Octupole sum rules for the m = 0 state of planar hydrogen with flux 1/3, and the bounds that they give

In atomic units and the continuum, H = −½∇² − 1/r in the plane, with an Aharonov–Bohm flux at the origin that shifts each angular momentum m to m + 1/3 (with solutions regular there), and ψ is its nodeless state with m = 0, of energy E = −18/25. The operator W = (x + iy)³ raises its angular momentum by 3. Let w be the weights of the normalized Wψ on the levels of H, continuum included, and ω their energies above E, in units of 2|E|. From the sums t_k = Σw/ωᵏ, bound J = Σwω/(ω² + ν²), this channel's part of the response at the imaginary frequency iν with ν = 1; and X = Σww′/(ω + ω′), this channel's dispersion sum for two such systems. Bounds are rounded outwards. Widths are taken from the printed bounds; other table entries, intermediate steps and diagnostics use unrounded values.

With s = 6r/5, the reduced radial function of Wψ is g = s^(23/6) e⁻ˢ, with the moments ⟨s⁻²⟩ = 9/115, ⟨s⁻¹⟩ = 6/23, ⟨s⟩ = 13/3, ⟨s²⟩ = 377/18 and ⟨s³⟩ = 3016/27. In its channel, K = (H − E)/(2|E|) acts as K sʲg = [(j + 3)sʲ⁻¹ − ½j(j + 20/3)sʲ⁻²]g. Its lowest levels are ω₁ = ½(1 − (5/23)²) = 252/529 and ω₂ = ½(1 − (5/29)²) = 408/841, and the continuum starts at ½. Since Kg = 3g/s, t₋₁ = 18/23 and t₋₂ = 81/115.

Inverse powers stay polynomial (Dalgarno–Lewis). Matching from the top power down gives K⁻¹g = (23/72 + s/4)g, K⁻²g = (6233/25920 + 271s/1440 + s²/20)g and K⁻³g = (462691/1866240 + 20117s/103680 + 89s²/1440 + s³/120)g. So t₁ = 23/72 + 13/12 = 101/72, t₂ = ‖K⁻¹g‖²/‖g‖² = 529/5184 + 299/432 + 377/288 = 10903/5184, and likewise t₃ = 6184849/1866240, t₄ = 729181403/134369280 and t₅ ≈ 9.161577. All sums to t₁₈ take 34 ms in exact arithmetic. They are moments in u = 1/ω, which lies between 0 and 529/252. Gauss's rule with k free nodes matches 2k moments, and Radau's, with one more node fixed, matches 2k + 1. If a function's next derivative keeps one sign, so does the error of either.

J is the integral of v/(1 + v) over v = u², with weights wω whose moments are t₋₁, t₁, t₃, …; these rules are its Padé approximants. The mean is t₁/t₋₁ = 2323/1296, and the function is concave, so J ≤ (101/72)/(1 + 2323/1296) = 1818/3619 ≈ 0.5024. The odd derivatives are positive, so a node at v = 0 gives a lower bound, with no use of the gap. The other node is t₃/t₁ ≈ 2.3625, so J ≥ (101/72)/(1 + 2.3625) ≈ 0.417. This holds although the power series in ν diverges beyond ω₁ = 252/529.
k | last sum used | Radau | Gauss | width/J
1 | t₃ | 0.417 | 0.503 | 19%
2 | t₇ | 0.454 | 0.467 | 2.8%
3 | t₁₁ | 0.4594 | 0.4612 | 0.39%
4 | t₁₅ | 0.46007 | 0.46035 | 0.061%
The closed-form spectrum gives J = 0.460183 to six digits (uncertified).

For X, the kernel uu′/(u + u′) has negative even derivatives in each variable, so Gauss's rule for w is too high. That for wω, with the kernel u²u′²/(u + u′), is too low. One node each gives 1/(2t₋₁) = 23/36 ≤ X ≤ t₁/2 = 101/144. Two nodes for w are the roots of 899/540 − 967u/360 + u², with 0.4199 at 0.9703 and 0.5801 at 1.716. So X ≤ 0.4199²×0.48513 + 2×0.4199×0.5801×0.61979 + 0.5801²×0.85793 ≈ 0.6762. For wω they are 0.3574 at 0.8419 and 0.4252 at 1.644.
k | last sum used | lower | upper | width/X
1 | t₁ | 0.638 | 0.702 | 9.5%
2 | t₃ | 0.6741 | 0.6762 | 0.31%
3 | t₅ | 0.675371 | 0.675455 | 0.012%
4 | t₇ | 0.6754215 | 0.6754258 | 0.00064%
5 | t₉ | 0.67542402 | 0.67542429 | 4.0×10⁻⁵%
The closed-form spectrum gives X = 0.675424 to six digits (uncertified).